A lower bound worked in full for FSC with S–F at 2.4 Å, (3e, 3o)

The model geometry is Cs, with these bond lengths in Å: C–S 1.59; S–F 1.67. Angle: F–S–C 113°. From there S–F is set to 2.4 Å, the pieces moving rigidly. H is the Coulomb Hamiltonian of 3 electrons in the 3 natural orbitals of a ²A′ CASSCF/cc-pVDZ solution, with 14 inner orbitals (11 a′, 3 a″) kept full.

Orbitals (Cs labels; main atomic weights):
1 (a′): in-plane π(C–S); S 3p 65%, C 2p 31%
2 (a′): F 2p
3 (a′): in-plane π*(C–S); C 2p 62%, S 3p 33%

With E_pq = Σ_σ a†_pσ a_qσ, and leaving out the constant energy of the nuclei and inner orbitals, H = Σ h_pq E_pq + ½ Σ (pq|rs)(E_pq E_rs − δ_qr E_ps). The integrals below, rounded to whole millihartrees (mEh), define this finite model, whose lower bounds say nothing about the continuum. Those not related to them by permutation symmetry are zero.
h₁₁ = −1105, h₂₂ = −1238, h₃₃ = −795, h₁₂ = −75, h₁₃ = 63, h₂₃ = −11
(11|11) = 411, (22|22) = 887, (33|33) = 441, (11|22) = 240, (11|33) = 400, (22|33) = 219
(12|12) = 28, (13|13) = 111, (23|23) = 17
(11|12) = −32, (11|13) = −20, (11|23) = −11, (12|13) = −11, (12|22) = 113, (12|23) = 18, (12|33) = −38, (13|22) = −23, (13|23) = −24, (13|33) = 31, (22|23) = 83, (23|33) = −25

Enclose its lowest doublet energy E by a trial state and a certificate short enough to check.

Energy bounds are rounded outwards (lower ones down, upper ones up), and floors on eigenvalues and the certificate's constant are rounded down. Gaps come from the printed energies.

The determinant Φ with occupations |210⟩ has E₀ = 2h₁₁ + h₂₂ + (11|11) + 2(11|22) − (12|12) = −2585. These orthogonal functions have its spin:
E₃₁²Φ/2, with coupling to Φ (13|13) = 111, lies −2h₁₁ + 2h₃₃ − (11|11) + (33|33) − 2(11|22) + 2(22|33) + (12|12) − (23|23) = 619 above it
E₃₁E₃₂Φ, with coupling to Φ (13|23) = −24, lies −h₁₁ − h₂₂ + 2h₃₃ − (11|11) + (33|33) − 2(11|22) + 2(11|33) + (12|12) − (13|13) = 1020 above it
E₂₁E₃₂Φ, with squared norm 2 and coupling to Φ −h₁₃ − (11|13) + 2(12|23) − (13|22) = 16
E₂₁E₃₁Φ, with coupling to Φ (12|13) = −11
On Φ and these, H − E₀ has the lower triangle [0; 111, 619; −24, 127, 1020; 16, −89, −58, 540; −11, 47, −18, −24, 622]. The coefficients 1, −0.19, 0.04, −0.05, 0.03 give E ≤ −2585 − 24.3687/1.0436 ≤ −2608.35. Full CI, which is numerically exact, gives E ≤ −2609.097, so the correlation energy E₀ − E is 24.097 mEh.

On 3 electrons, H is a sum over pairs of K = (h + h′)/2 + v, where h and h′ act on the pair's two electrons and v is their repulsion. A doublet has on average 1.5 singlet and 1.5 triplet pairs. Each costs at least K's lowest eigenvalue for its spin (the D condition). The normalized pair 11 has 2×(−1105)/2 + 411 = −694.0, and 12 has (−1105 − 1238)/2 + 240 ± 28. Here are K's blocks, as rounded lower triangles, each with a floor on its eigenvalues that was proved by exact elimination.
Singlet 11, 12, 13, 22, 23, 33: [−694.0; −98.3, −903.5; 16.3, −27.5, −439.0; 28.0, 106.8, 25.5, −351.0; −15.6, 26.5, −99.5, 109.6, −780.5; 111.0, −33.9, 88.4, 17.0, −43.1, −354.0] ≥ −963.5
Triplet 12, 13, 23: [−959.5; −5.5, −661.0; 9.5, −51.5, −814.5] ≥ −960.2
So E ≥ −1.5×963.5 − 1.5×960.2 ≥ −2885.6, a gap of 1147% of the correlation energy.

Holes give the Q condition. The full shell has the Fock elements F₁₁ = −1105 + 411 + 2×240 − 28 + 2×400 − 111 = 447, F₂₂ = −1238 + 887 + 2×240 − 28 + 2×219 − 17 = 522, F₃₃ = −795 + 441 + 2×400 − 111 + 2×219 − 17 = 756, F₁₂ = −46, F₁₃ = 10 and F₂₃ = 36, and the energy tr(h + F) = −1413. Its 3 holes have −F for h and the same repulsion, and form 1.5 singlet and 1.5 triplet pairs.
Singlet 11, 12, 13, 22, 23, 33: [−36.0; −12.7, −216.5; −35.4, −40.0, −90.5; 28.0, 192.3, 25.5, 365.0; −15.6, −10.0, −39.0, 91.9, −403.0; 111.0, −33.9, 36.8, 17.0, −60.8, −315.0] ≥ −458.7
Triplet 12, 13, 23: [−272.5; −18.0, −312.5; 46.0, 9.0, −437.0] ≥ −450.3
So E ≥ −1413 − 1.5×458.7 − 1.5×450.3 = −2776.5, a gap of 695%.

Subtracting squares first does better. Let γ_pq = ⟨E_pq⟩ and Γ_pq,rs = Σ_στ ⟨a†_pσ a†_qτ a_sτ a_rσ⟩ = Γ_qp,sr = Γ_rs,pq in a real state, so that ⟨H⟩ = Σ h_pq γ_pq + ½ Σ (pr|qs) Γ_pq,rs. ‖B‖² is ⟨B†B⟩ summed over any spin components, P†_pq = a†_p↑a†_q↓ + a†_q↑a†_p↓ (one term if p = q), and σ_pq = a†_p σ a_q with Pauli's matrices.
s₁ = ‖P†₂₂ + 0.24P†₁₂ + 0.03P†₂₃‖² = 1.117 − 0.0576γ₁₁ − 1.0585γ₂₂ − 0.0009γ₃₃ − 0.48γ₁₂ − 0.0144γ₁₃ − 0.06γ₂₃ + 0.0576Γ₁₂,₁₂ + 0.0576Γ₁₂,₂₁ + 0.5Γ₂₂,₂₂ + 0.0009Γ₂₃,₂₃ + 0.0009Γ₂₃,₃₂ + 0.48Γ₁₂,₂₂ + 0.0144Γ₁₂,₂₃ + 0.0144Γ₁₂,₃₂ + 0.06Γ₂₂,₂₃
s₂ = ‖P†₁₁ − 0.33P†₁₂ + 0.21P†₃₃ − 0.1P†₂₃‖² = 1.2819 − 1.1089γ₁₁ − 0.1189γ₂₂ − 0.0541γ₃₃ + 0.66γ₁₂ − 0.066γ₁₃ + 0.042γ₂₃ + 0.5Γ₁₁,₁₁ + 0.1089Γ₁₂,₁₂ + 0.1089Γ₁₂,₂₁ + 0.01Γ₂₃,₂₃ + 0.01Γ₂₃,₃₂ + 0.02205Γ₃₃,₃₃ − 0.66Γ₁₁,₁₂ − 0.2Γ₁₁,₂₃ + 0.21Γ₁₁,₃₃ + 0.066Γ₁₂,₂₃ + 0.066Γ₁₂,₃₂ − 0.1386Γ₁₂,₃₃ − 0.042Γ₂₃,₃₃
s₃ = ‖σ₁₃ − 0.19σ₃₁ − 0.08σ₂₂ + 0.05σ₃₂‖² = 0.1083γ₁₁ + 0.0267γ₂₂ + 3γ₃₃ − 0.057γ₁₂ − 2.0722Γ₁₃,₁₃ − 1.0361Γ₁₃,₃₁ − 0.0192Γ₂₂,₂₂ − 0.005Γ₂₃,₂₃ − 0.0025Γ₂₃,₃₂ + 1.14Γ₁₁,₃₃ + 0.2592Γ₁₂,₂₃ + 0.1296Γ₁₂,₃₂ − 0.3Γ₁₂,₃₃ + 0.038Γ₁₃,₂₃ + 0.019Γ₁₃,₃₂ + 0.024Γ₂₂,₂₃
s₄ = ‖P†₁₃ + P†₂₂ + 0.46P†₁₁ + 0.1P†₃₃‖² = 3.2216 − 1.2116γ₁₁ − γ₂₂ − 1.01γ₃₃ − 1.12γ₁₃ + 0.1058Γ₁₁,₁₁ + Γ₁₃,₁₃ + Γ₁₃,₃₁ + 0.5Γ₂₂,₂₂ + 0.005Γ₃₃,₃₃ + 0.92Γ₁₁,₁₃ + 0.46Γ₁₁,₂₂ + 0.046Γ₁₁,₃₃ + 2Γ₁₃,₂₂ + 0.2Γ₁₃,₃₃ + 0.1Γ₂₂,₃₃
s₅ = ‖P†₁₃ − 0.73P†₂₂ − 0.55P†₁₁ − 0.1P†₃₃‖² = 2.8454 − 1.3025γ₁₁ − 0.5329γ₂₂ − 1.01γ₃₃ + 1.3γ₁₃ + 0.15125Γ₁₁,₁₁ + Γ₁₃,₁₃ + Γ₁₃,₃₁ + 0.26645Γ₂₂,₂₂ + 0.005Γ₃₃,₃₃ − 1.1Γ₁₁,₁₃ + 0.4015Γ₁₁,₂₂ + 0.055Γ₁₁,₃₃ − 1.46Γ₁₃,₂₂ − 0.2Γ₁₃,₃₃ + 0.073Γ₂₂,₃₃

In ⟨H⟩ − 494s₁ − 42s₂ − 63.9s₃ − 43.5s₄ − 27.8s₅, these coefficients change:
constant: −1.117×494 − 1.2819×42 − 3.2216×43.5 − 2.8454×27.8 ≥ −824.88
γ₁₁: −1105 + 0.0576×494 + 1.1089×42 − 0.1083×63.9 + 1.2116×43.5 + 1.3025×27.8 ≈ −947.98
γ₂₂: −1238 + 1.0585×494 + 0.1189×42 − 0.0267×63.9 + 43.5 + 0.5329×27.8 ≈ −653.5
γ₃₃: −795 + 0.0009×494 + 0.0541×42 − 3×63.9 + 1.01×43.5 + 1.01×27.8 ≈ −911.97
γ₁₂: −150 + 0.48×494 − 0.66×42 + 0.057×63.9 ≈ 63.04
γ₁₃: 126 + 0.0144×494 + 0.066×42 + 1.12×43.5 − 1.3×27.8 ≈ 148.47
γ₂₃: −22 + 0.06×494 − 0.042×42 ≈ 5.88
Γ₁₁,₁₁: 205.5 − 0.5×42 − 0.1058×43.5 − 0.15125×27.8 ≈ 175.69
Γ₁₂,₁₂: 240 − 0.0576×494 − 0.1089×42 ≈ 206.97
Γ₁₂,₂₁: 28 − 0.0576×494 − 0.1089×42 ≈ −5.03
Γ₁₃,₁₃: 400 + 2.0722×63.9 − 43.5 − 27.8 ≈ 461.11
Γ₁₃,₃₁: 111 + 1.0361×63.9 − 43.5 − 27.8 ≈ 105.91
Γ₂₂,₂₂: 443.5 − 0.5×494 + 0.0192×63.9 − 0.5×43.5 − 0.26645×27.8 ≈ 168.57
Γ₂₃,₂₃: 219 − 0.0009×494 − 0.01×42 + 0.005×63.9 ≈ 218.45
Γ₂₃,₃₂: 17 − 0.0009×494 − 0.01×42 + 0.0025×63.9 ≈ 16.3
Γ₃₃,₃₃: 220.5 − 0.02205×42 − 0.005×43.5 − 0.005×27.8 ≈ 219.22
Γ₁₁,₁₂: −64 + 0.66×42 = −36.28
Γ₁₁,₁₃: −40 − 0.92×43.5 + 1.1×27.8 = −49.44
Γ₁₁,₂₂: 28 − 0.46×43.5 − 0.4015×27.8 ≈ −3.17
Γ₁₁,₂₃: −22 + 0.2×42 = −13.6
Γ₁₁,₃₃: 111 − 0.21×42 − 1.14×63.9 − 0.046×43.5 − 0.055×27.8 ≈ 25.8
Γ₁₂,₂₂: 226 − 0.48×494 = −11.12
Γ₁₂,₂₃: 36 − 0.0144×494 − 0.066×42 − 0.2592×63.9 ≈ 9.55
Γ₁₂,₃₂: −46 − 0.0144×494 − 0.066×42 − 0.1296×63.9 ≈ −64.17
Γ₁₂,₃₃: −48 + 0.1386×42 + 0.3×63.9 ≈ −23.01
Γ₁₃,₂₂: 36 − 2×43.5 + 1.46×27.8 ≈ −10.41
Γ₁₃,₂₃: −76 − 0.038×63.9 ≈ −78.43
Γ₁₃,₃₂: −48 − 0.019×63.9 ≈ −49.21
Γ₁₃,₃₃: 62 − 0.2×43.5 + 0.2×27.8 = 58.86
Γ₂₂,₂₃: 166 − 0.06×494 − 0.024×63.9 ≈ 134.83
Γ₂₂,₃₃: 17 − 0.1×43.5 − 0.073×27.8 ≈ 10.62
Γ₂₃,₃₃: −50 + 0.042×42 ≈ −48.24
Sharing each, unrounded, among its equal moments gives new integrals, and a new K.
Singlet 11, 12, 13, 22, 23, 33: [−596.59; −3.37, −598.79; 17.53, −20.53, −362.95; −3.17, 14.43, −7.36, −316.36; −9.62, 9.81, −48.06, 97.41, −547.98; 25.80, −16.27, 94.11, 10.62, −32.03, −473.54] ≥ −602.15
Triplet 12, 13, 23: [−588.74; 1.47, −574.77; −0.26, 1.15, −580.57] ≥ −588.92
So E ≥ −824.88 − 1.5×602.15 − 1.5×588.92 ≥ −2611.49, a gap of 9.9%, and with the short trial state −2611.49 ≤ E ≤ −2608.35.

What each square buys, with the weights optimized afresh each time:
square | E ≥ with those up to it | E ≥ with all but it
s₁ | −2636.1 | −2777.2
s₂ | −2619.6 | −2618.0
s₃ | −2615.3 | −2617.9
s₄ | −2613.9 | −2615.3
s₅ | −2611.5 | −2613.9

A semidefinite program over all squares of aa, a†a† and a†a (DQG) certifies −2609.498 (a gap of 1.7%, in 0.04 s). Adding T1 and T2′, the sums of two squares of cubic operators whose three-electron terms cancel, gives −2609.098 (exact but for rounding).